A two-electron GaSb quantum dot in a magnetic field

Two electrons move in a continuous plane with ħω₀ = 1 meV of parabolic confinement and a perpendicular field of 0.4 T. GaSb is modelled by one band with m* = 0.041, dielectric constant 15.7 and |g*| = 9, taking 1 hartree = 27211.4 meV and μ_B = 0.057884 meV/T as exact. Is the ground state a singlet or a triplet?

Bounds on ε, on energies and on the fields at which levels change order are rounded outwards (lower ones down, upper ones up). Percentages come from the printed bounds.

In meV, ½ħω_c = 0.057884 × 0.4/0.041 = 0.564722, ħω = √(1² + 0.564722²) = 1.14844, and the effective hartree is 27211.4 × 0.041/15.7² = 4.52622. So the relative motion is p² + r²/4 + λ/r with λ = √(4.52622/1.14844) = 1.98524. If λ/r raises its lowest level of angular momentum m by ε, the energy is 1.14844(2 + m + ε) − 0.564722m, less 9 × 0.057884 × 0.4 = 0.20838 for the triplets of odd m. Only m ≥ 0 can win.

In the free state, Bazley gives ε ≥ min(λ/⟨r⟩, 2), and first order ε ≤ λ⟨r⟩/(2m + 1). The tangent 1/r ≥ 3/2a − r²/2a³ leaves an oscillator.
m | ⟨r⟩ | Bazley | a | tangent | first order
0 | √(π/2) | 1.583 | 1.8 | 1.6544 + 1(√0.3192 − 1), so 1.219 | 2.489
1 | (3/2)√(π/2) | 1.055 | 2.2 | 1.3536 + 2(√0.6271 − 1), so 0.937 | 1.245
2 | (15/8)√(π/2) | 0.844 | 2.6 | 1.1453 + 3(√0.7741 − 1), so 0.784 | 0.934

Now let f be that state times n powers of r. Rayleigh–Ritz gives upper bounds, and the inner projection λ/r ≥ λ|g⟩⟨g|r|g⟩⁻¹⟨g|, on the functions g = (free Hamiltonian − energy)f, gives lower ones.
m | at λ = 0 | simple bounds | n = 8
0 | 2.297 | [4.114, 5.156] | [4.26188, 4.26189]
1 | 2.672 | [3.883, 4.103] | [3.97456, 3.97457]
2 | 3.464 | [4.433, 4.537] | [4.48929, 4.48930]
The tangent at a = 3 puts m = 3 above 4.628 even with the Zeeman term, and rises by about 0.50 for each further m. So the ground state is the m = 1 triplet, with the m = 0 singlet 0.28731 to 0.28733 meV higher. The simple bounds already decide among the listed m.

The first five m have these energies at other fields, where a higher m may lie lower.
B (T) | ħω | λ | m = 0 | m = 1 | m = 2 | m = 3 | m = 4
0 | √(1 + 0²) = 1.000 | 2.127 | [3.801, 3.802] | [4.208, 4.209] | [4.953, 4.954] | [5.809, 5.810] | [6.714, 6.715]
0.1 | √(1 + 0.1412²) = 1.010 | 2.117 | [3.832, 3.833] | [4.051, 4.052] | [4.715, 4.716] | [5.387, 5.388] | [6.213, 6.214]
0.2 | √(1 + 0.2824²) = 1.039 | 2.087 | [3.923, 3.924] | [3.964, 3.965] | [4.564, 4.565] | [5.069, 5.070] | [5.834, 5.835]
0.6 | √(1 + 0.8471²) = 1.311 | 1.858 | [4.754, 4.755] | [4.170, 4.171] | [4.645, 4.646] | [4.628, 4.629] | [5.295, 5.296]
0.8 | √(1 + 1.1294²) = 1.5085 | 1.732 | [5.345, 5.346] | [4.487, 4.488] | [4.956, 4.957] | [4.736, 4.737] | [5.414, 5.415]
1.2 | √(1 + 1.694²) = 1.967 | 1.517 | [6.675, 6.676] | [5.321, 5.322] | [5.835, 5.836] | [5.273, 5.274] | [6.035, 6.036]

These selected pairs of levels provably change order:
m | n | between (T) | width/upper end | time
0 and 1 | 2 | 0.213 and 0.230 | 7.4% | 0.28 s
0 and 1 | 3 | 0.22348 and 0.22355 | 0.031% | 0.24 s
0 and 1 | 4 | 0.22350 and 0.22351 | 0.0045% | 0.24 s
1 and 3 | 8 | 1.12318 and 1.12319 | 0.00089% | 0.25 s